Testing whether energies add for a linear rotor in an axial field

(a) A linear rotor has H = L² + V with V = −2 cos²θ − 6 cos⁴θ, in units of its rotational constant. E₀ is its lowest energy. The ground state has no node, so work among functions of θ alone. Here ∇²ψ = ψ″ + ψ′ cot θ, with weight sin θ. With c = cos θ ∈ [−1, 1], V = −6c⁴ − 2c². Let e₁ and e₂ be the corresponding energies with V replaced by V₁ = −2c² and by V₂ = −6c⁴. Prove or refute the claim E₀ ≥ e₁ + e₂.
(b) As in (a), with V = −4 cos²θ − 6 cos⁴θ (which becomes −6c⁴ − 4c²) and V₁ = −4c².
(c) As in (a), with V = −16 cos²θ − 6 cos⁴θ (which becomes −6c⁴ − 16c²), V₁ = −6c⁴ and V₂ = −16c².

Bounds are rounded outwards (lower ones down, upper ones up). Percentages and bounds on e₁ + e₂ come from the rounded numbers as printed.

(a) Adding the two Hamiltonians counts the kinetic energy twice, so the claim is not automatic. For real W(θ), integrating ‖ψ′ + Wψ‖² by parts gives H = A†A + U, with A = d/dθ + W and U = V + div W − W², where div W = W′ + W cot θ. As A†A ≥ 0, H ≥ inf U, and a number lies under U if the difference can be written with no negative term.

For V₁. With W = ac sin θ, U = a²c⁴ + (−a² + 3a − 2)c² − a, and inf U is largest near a = 0.684. For W = (2c/3) sin θ,
  div W = 2c² − 2/3 and W² = 4c²/9 − 4c⁴/9
  U = 4c⁴/9 − 4c²/9 − 2/3
  U + 7/9 = 4c⁴/9 − 4c²/9 + 1/9 = (4/9)(c² − 1/2)² ≥ 0
so e₁ ≥ −7/9 > −0.78.

For V₂. With W = (bc³ + ac) sin θ, U = b²c⁸ + (2ab − b²)c⁶ + (a² − 2ab + 5b − 6)c⁴ + (−a² + 3a − 3b)c² − a, and inf U is largest near a = 1.75 and b = 0.428. For W = (c³/2 + 7c/4) sin θ,
  div W = 5c⁴/2 + 15c²/4 − 7/4 and W² = −c⁸/4 − 3c⁶/2 − 21c⁴/16 + 49c²/16
  U = c⁸/4 + 3c⁶/2 − 35c⁴/16 + 11c²/16 − 7/4
  U + 57/32 = c⁸/4 + 3c⁶/2 − 35c⁴/16 + 11c²/16 + 1/32 = (c² − 2/3)²(c⁴/4 + 11c²/6 + 13/288) + (29/288)(c² − 1/3)² ≥ 0
so e₂ ≥ −57/32 > −1.79.

For V. Take ψ = 1 + 3c², so that ψ′ = −6c sin θ. Averaging over the normalized measure, ⟨cⁿ⁺²⟩/⟨cⁿ⟩ = (n + 1)/(n + 3) and odd moments vanish, so ⟨c²⟩ = 1/3, ⟨c⁴⟩ = 1/5, ⟨c⁶⟩ = 1/7 and ⟨c⁸⟩ = 1/9. Then
  norm = ⟨9c⁴ + 6c² + 1⟩ = 9/5 + 2 + 1 = 24/5
  kinetic = ⟨−36c⁴ + 36c²⟩ = −36/5 + 12 = 24/5
  potential = ⟨−54c⁸ − 54c⁶ − 18c⁴ − 2c²⟩ = −6 − 54/7 − 18/5 − 2/3 = −1888/105
and E₀ ≤ (24/5 − 1888/105)/(24/5) = −173/63 < −2.74.

So E₀ ≤ −2.74 < −2.57 ≤ e₁ + e₂, and the claim is false. Numerically (uncertified) e₁ ≈ −0.729, e₂ ≈ −1.705 and E₀ ≈ −2.831, so the sum is off by 7.7% of the zero-point energy (5.17).

(b) For V₁. With W = ac sin θ, U = a²c⁴ + (−a² + 3a − 4)c² − a, and inf U is largest near a = 1.28. For W = (4c/3) sin θ,
  div W = 4c² − 4/3 and W² = 16c²/9 − 16c⁴/9
  U = 16c⁴/9 − 16c²/9 − 4/3
  U + 16/9 = 16c⁴/9 − 16c²/9 + 4/9 = (16/9)(c² − 1/2)² ≥ 0
so e₁ ≥ −16/9 > −1.78.

For V₂. With W = ac sin θ, U = (a² − 6)c⁴ + (3a − a²)c² − a, and inf U is largest near a = 2.00. For W = 2c sin θ,
  div W = 6c² − 2 and W² = 4c² − 4c⁴
  U = −2c⁴ + 2c² − 2
  U + 2 = 2c² − 2c⁴ = 2c²(1 − c²) ≥ 0
so e₂ ≥ −2.

For V. Take ψ = 1 + 4c², so that ψ′ = −8c sin θ. Averaging over the normalized measure, ⟨cⁿ⁺²⟩/⟨cⁿ⟩ = (n + 1)/(n + 3) and odd moments vanish, so ⟨c²⟩ = 1/3, ⟨c⁴⟩ = 1/5, ⟨c⁶⟩ = 1/7 and ⟨c⁸⟩ = 1/9. Then
  norm = ⟨16c⁴ + 8c² + 1⟩ = 16/5 + 8/3 + 1 = 103/15
  kinetic = ⟨−64c⁴ + 64c²⟩ = −64/5 + 64/3 = 128/15
  potential = ⟨−96c⁸ − 112c⁶ − 38c⁴ − 4c²⟩ = −32/3 − 16 − 38/5 − 4/3 = −178/5
and E₀ ≤ (128/15 − 178/5)/(103/15) = −406/103 < −3.94.

So E₀ ≤ −3.94 < −3.78 ≤ e₁ + e₂, and the claim is false. Numerically (uncertified) e₁ ≈ −1.594, e₂ ≈ −1.705 and E₀ ≈ −4.080, so the sum is off by 13% of the zero-point energy (5.92).

(c) For V₁. With W = ac sin θ, U = (a² − 6)c⁴ + (3a − a²)c² − a, and inf U is largest near a = 2.00. For W = 2c sin θ,
  div W = 6c² − 2 and W² = 4c² − 4c⁴
  U = −2c⁴ + 2c² − 2
  U + 2 = 2c² − 2c⁴ = 2c²(1 − c²) ≥ 0
so e₁ ≥ −2.

For V₂. With W = ac sin θ, U = a²c⁴ + (−a² + 3a − 16)c² − a, and inf U is largest near a = 3.39. For W = (7c/2) sin θ,
  div W = 21c²/2 − 7/2 and W² = 49c²/4 − 49c⁴/4
  U = 49c⁴/4 − 71c²/4 − 7/2
  U + 7785/784 = 49c⁴/4 − 71c²/4 + 5041/784 = (49/4)(c² − 71/98)² ≥ 0
so e₂ ≥ −7785/784 > −9.93.

For V. Take ψ = 1 + 119c²/2, so that ψ′ = −119c sin θ. Averaging over the normalized measure, ⟨cⁿ⁺²⟩/⟨cⁿ⟩ = (n + 1)/(n + 3) and odd moments vanish, so ⟨c²⟩ = 1/3, ⟨c⁴⟩ = 1/5, ⟨c⁶⟩ = 1/7 and ⟨c⁸⟩ = 1/9. Then
  norm = ⟨14161c⁴/4 + 119c² + 1⟩ = 14161/20 + 119/3 + 1 = 44923/60
  kinetic = ⟨−14161c⁴ + 14161c²⟩ = −14161/5 + 14161/3 = 28322/15
  potential = ⟨−42483c⁸/2 − 57358c⁶ − 1910c⁴ − 16c²⟩ = −14161/6 − 8194 − 382 − 16/3 = −21883/2
and E₀ ≤ (28322/15 − 21883/2)/(44923/60) < −12.09.

So E₀ ≤ −12.09 < −11.93 ≤ e₁ + e₂, and the claim is false. Numerically (uncertified) e₁ ≈ −1.705, e₂ ≈ −9.151 and E₀ ≈ −12.923, so the sum is off by 23% of the zero-point energy (9.08).